BC¹⁰⁺ at a bond length of 1.5, lowest π state: a short moment bootstrap, with its complete proof

An electron moves around two fixed nuclei on the z axis: A, of charge 6, at z = −0.75, and B, of charge 5, at z = 0.75. Its distances are a from A and b from B. E is the lowest level with angular momentum 1 about the z axis. In atomic units, without the constant Coulomb energy between A and B,
  H = −∇²/2 + V, with V = −6/a − 5/b.
A large variational calculation gives a computed E, which guides the searches but is not used in the proofs. The task is to bound E from both sides without a basis set, by a proof that can be checked by hand.

Use the prolate spheroidal coordinates λ = 2(a + b)/3 and μ = 2(a − b)/3, and let p = λ² − μ², so that λ ≥ 1, −1 ≤ μ ≤ 1 and V = 4μ/(3p) − 44λ/(3p). The lowest state is unique and has no nodes beyond those that its symmetry forces, so it is χ times a function of λ and μ, where χ = x + iy. As ∇²χ = 0, ∇²(χf) = χΔf, where Δf = ∇²f + 2∇χ·∇f/χ. Then
  |∇λ|² = 16(λ² − 1)/(9p), |∇μ|² = 16(1 − μ²)/(9p), ∇λ·∇μ = 0, Δλ = 64λ/(9p), Δμ = −64μ/(9p).

Let ψ be the lowest state, ⟨X⟩ the mean of X with weight |ψ|², and g = ∇ ln(ψ/χ). For any function f, ⟨f(H − E)⟩ = 0, which after integrating by parts reads
  ⟨f|g|²/2 + f(V − E) − Δf/4⟩ = 0.
For any vector field Y, integrating by parts gives
  ⟨Y·g + div Y/2⟩ = 0,
where div includes the weight |χ|², so that div(h∇v) = ∇h·∇v + hΔv. Here Y and ∇f must stay bounded near the charges, have no jumps, and grow at most like a power, so that no boundary term is left. The bootstrap keeps a few of these identities, forgets that they come from a wave function, and allows any probability distribution of the configuration and of g that satisfies them. The bound is the lowest energy of any allowed distribution. An identity that this distribution already satisfies can't improve it alone. One that it violates may not either, if other distributions tie with it. To prove a bound, add the identities with multipliers, so that f and Y become sums. Completing the square in g gives
  ⟨f(V − E) − Δf/4 + div Y/2 − |Y|²/(2f)⟩ ≤ 0, provided that f ≥ 0.
So if the function in these brackets is nowhere negative with E₀ in place of E, then (E − E₀)⟨f⟩ ≥ 0, and E ≥ E₀. “Proved” means that this was verified rigorously for all configurations by Bernstein subdivision. Proved bounds are rounded outwards, the window comes from the printed bounds, and its percentage is rounded up. Limits are for ε → 0⁺, and a vanishing probability can still add to a mean that is large there. The distributions are rounded, so they meet even the kept identities only to within about 3% of their terms.

Each round scans a list of 18 simple identities for single additions, taking each f with its matching Y. It also looks for groups, by adding all the identities up to some degree and, if they gain, dropping the least useful in turn. It sets aside additions that gain too little, are numerically doubtful, or would bring more than 6 new identities or 11 in all. Of the rest it keeps the one with the largest estimate of ln(old gap/new gap)/(n + 1), even if another has a better bound. Here n is the number of identities added, and the gap is to the computed E. Any other additions shown are picked afterwards, and only if their bounds are worse and don't nearly tie. The tests on the distributions also come afterwards, and play no part in the choice.

Start with (1) and (2):
  (1) f = 1: ⟨|g|²⟩/2 + 4⟨μ/p⟩/3 − 44⟨λ/p⟩/3 − E = 0.
  (2) Y = ∇λ: ⟨∇λ·g⟩ + 32⟨λ/p⟩/9 = 0.
With f = 1 and Y = 4.5∇λ, E ≥ −18 is proved.
The allowed distribution with the lowest energy is about this one (computed), which no wave function has:
  probability 1 at λ = 1/ε + 1, μ = 0 (far away, in the midplane), with g = −4.5∇λ
  probability 4.5ε at λ = 1, μ = ε − 1 (at A), with g = −4.5∇λ

Round 1. Some of the candidate identities, tested on this distribution with E = −18:
  (3) Y = ∇μ: ⟨∇μ·g⟩ − 32⟨μ/p⟩/9 = 0.
    Here the left side is 0 + 8.00 ≈ 8.00.
  (4) Y = μ∇μ: ⟨μ∇μ·g⟩ + 8⟨1/p⟩/9 − 40⟨μ²/p⟩/9 = 0.
    Here the left side is 0 + 2.0 − 10.0 ≈ −8.0.
  (5) Y = λ∇μ: ⟨λ∇μ·g⟩ − 32⟨λμ/p⟩/9 = 0.
    Here the left side is 0 + 8.00 ≈ 8.00.
Adding identities to those kept so far would give (computed):
  (3): E ≥ −15.1
  (4): E ≥ −8.5
  (5): E ≥ −15.6
Keep (4). With f = 1 and Y = 2.8∇λ − 2.3μ∇μ, E ≥ −8.5 is proved.
The allowed distribution with the lowest energy is about this one (computed), which no wave function has:
  probability 1 at λ = 1.43, μ = −0.65 (0.59 from A), with g = −2.8∇λ − 1.5∇μ

Round 2. Some of the candidate identities, tested on this distribution with E = −8.5:
  (3) as above.
    Here the left side is −0.95 + 1.42 ≈ 0.47.
  (6) f = μ: ⟨μ|g|²⟩/2 + 16⟨μ/p⟩/9 − 44⟨λμ/p⟩/3 + 4⟨μ²/p⟩/3 − E⟨μ⟩ = 0.
    Here the left side is −3.38 − 0.71 + 8.40 + 0.35 − 5.53 ≈ −0.87.
  (7) Y = μ∇λ: ⟨μ∇λ·g⟩ + 32⟨λμ/p⟩/9 = 0.
    Here the left side is 2.08 − 2.04 ≈ 0.04.
Adding identities to those kept so far would give (computed):
  (3): E ≥ −8.22
  (6) and (7): E ≥ −8.27
Keep (3). With f = 1 and Y = 2.7∇λ + (0.6 − 1.76μ)∇μ, E ≥ −8.22 is proved.
The allowed distribution with the lowest energy is about this one (computed), which no wave function has:
  probability 0.928 at λ = 1.44, μ = −0.62 (0.62 from A), with g = −2.7∇λ − 1.69∇μ
  probability 0.072 at λ = 1.44, μ = 0.95 (0.37 from B), with g = −2.7∇λ + 1.07∇μ

Round 3. Some of the candidate identities, tested on this distribution with E = −8.22:
  (8) Y = λμ∇μ: ⟨λμ∇μ·g⟩ + 8⟨λ/p⟩/9 − 40⟨λμ²/p⟩/9 = 0.
    Here the left side is 0.92 + 0.78 − 1.71 ≈ −0.01.
  (9) f = λμ: ⟨λμ|g|²⟩/2 + 4⟨λμ²/p⟩/3 − 44⟨λ²μ/p⟩/3 − E⟨λμ⟩ = 0.
    Here the left side is −3.59 + 0.51 + 8.58 − 6.00 ≈ −0.50.
  (10) Y = λμ∇λ: ⟨λμ∇λ·g⟩ + 40⟨λ²μ/p⟩/9 − 8⟨μ/p⟩/9 = 0.
    Here the left side is 2.09 − 2.60 + 0.25 ≈ −0.26.
  (11) Y = μ²∇μ: ⟨μ²∇μ·g⟩ + 16⟨μ/p⟩/9 − 16⟨μ³/p⟩/3 = 0.
    Here the left side is −0.380 − 0.502 + 0.417 ≈ −0.465.
  (12) f = λ: ⟨λ|g|²⟩/2 − 16⟨λ/p⟩/9 − 44⟨λ²/p⟩/3 + 4⟨λμ/p⟩/3 − E⟨λ⟩ = 0.
    Here the left side is 7.4 − 1.6 − 18.6 − 0.5 + 11.8 ≈ −1.5.
  (13) Y = λ∇λ: ⟨λ∇λ·g⟩ + 40⟨λ²/p⟩/9 − 8⟨1/p⟩/9 = 0.
    Here the left side is −4.53 + 5.63 − 0.54 ≈ 0.56.
Adding identities to those kept so far would give (computed):
  (8): no gain (meaning under about 1% of what is left to gain)
  (9) and (10): no gain
  (11): E ≥ −8.03
  (12) and (13): E ≥ −8.19
Keep (11). The optimum is near f = 1 and Y = 2.64∇λ + (0.653 − 2.01μ − 0.703μ²)∇μ.
The search goes on, and adds identities in two more rounds. A short proof is then sought for each round in turn, from the last back, and this is the latest round that gives one. The best bound proved along the way, by Bernstein subdivision, is E ≥ −7.948, with f = 1 − 0.013λ + 0.0009μ + 0.011λ² and Y = (2.293 + 0.3λ − 0.03λ²)∇λ + (0.595 + 0.04λ − 2.01μ − 0.7μ²)∇μ.

No short proof is found for E₀ = −8.05, so settle for E₀ = −8.1. Try larger and larger scales for the multipliers, rounding them to whole numbers one at a time and optimizing the rest again. The shortest proof found has f = 10 and Y = 27∇λ + (6 − 22μ − 8μ²)∇μ. Then
  Δf = 0
  div Y = −32(11 − 54λ + 20μ − 55μ² − 24μ³)/(9p)
  |Y|² = 1296(λ² − 1)/p + 16(1 − μ²)(6 − 22μ − 8μ²)²/(9p)
  U = f(V − E₀) − Δf/4 + div Y/2 = (729p − 8(22 + 57λ + 25μ − 110μ² − 48μ³))/(9p)
No term of f is negative, so it remains to show that 2fU ≥ |Y|². Multiply by D = 9(λ² − μ²), which is positive:
  2DU = −352 − 912λ − 400μ + 1458λ² + 302μ² + 768μ³
  D|Y|² = −11088 − 4224μ + 11664λ² + 5632μ² + 9856μ³ − 5184μ⁴ − 5632μ⁵ − 1024μ⁶
  N = D(2fU − |Y|²) = 7568 − 9120λ + 224μ + 2916λ² − 2612μ² − 2176μ³ + 5184μ⁴ + 5632μ⁵ + 1024μ⁶
N/(Df²) is lowest near λ = 1.6, μ = −0.53, so try simple squares, including some that are small there, along with factors that can't be negative in any configuration, and choose among them by linear programming:
  N = 80(8 − 5λ)² + 173(1 + μ)(2 − 7μ²)²/2 + 680(3 − 2λ)²/3 + 61(1 + μ)²(1 − 2μ)² + 8(λ² − μ²) + μ²(1 + μ)²(4 + 2787μ²)/4 + 1 + 4λ²/3 + 15μ⁴/4 + 1309μ⁶/4
In the final forms, every term is a product of squares and of factors that are nonnegative in the allowed ranges, so N ≥ 0 everywhere, and E ≥ −8.1.

For an upper bound, try ψ = χP exp(−S), with S = αλ and P a polynomial. With the parameters optimized (computed), a constant polynomial gives −7.529. Add up to three more terms, one at a time, for as long as each closes at least 5% of the gap to the computed E and leaves the working short.
For the first of them, 10 candidates are tried. The best, and a few of those that do clearly worse, would give:
  λ³: −7.530
  μ²: −7.728
  λμ²: −7.717
Keep μ².
The other nine are tried for the next term, and are listed in the same way:
  λμ: −7.833
  λ: −7.728
  λ²: −7.729
  μ³: −7.810
  μ: −7.855
Keep μ.
The other eight are tried for the next term, and are listed in the same way:
  λμ²: −7.855
  λ: −7.855
  μ³: −7.876
  λ²: −7.855
Keep μ³.

Take S = 8λ/3 and P = 7 + 11μ² − 5μ − 5μ³. By the variational principle E ≤ ⟨WP² + |∇P|²/2⟩/⟨P²⟩, where ⟨X⟩ is now the mean of X with weight |χ|² exp(−2S). Here
  W = V + ΔS/2 − |∇S|²/2 = 4(128 − 105λ + 27μ − 128λ²)/(81p)
  P² = 49 − 70μ + 179μ² − 180μ³ + 171μ⁴ − 110μ⁵ + 25μ⁶
  |∇P|²/2 = 8(25 − 220μ + 609μ² − 440μ³ − 409μ⁴ + 660μ⁵ − 225μ⁶)/(9p)
The volume element times |χ|² is proportional to (1 − μ²)(λ² − 1)(λ² − μ²), with μ from −1 to 1 and λ from 1 to ∞. Every integrand is then a polynomial times exp(−kλ), and the integrals Aₙ of λⁿ exp(−kλ) obey Aₙ = A₀ + nAₙ₋₁/k.
With the exact means, ⟨P²⟩ ≈ 93.1407 and ⟨WP² + |∇P|²/2⟩ ≈ −733.576, which proves E ≤ −7.875.

Together, −8.1 ≤ E ≤ −7.875, a window of 0.225. The continuum for this symmetry starts at 0, so the state is bound, and the window is at most 2.9% of its binding energy.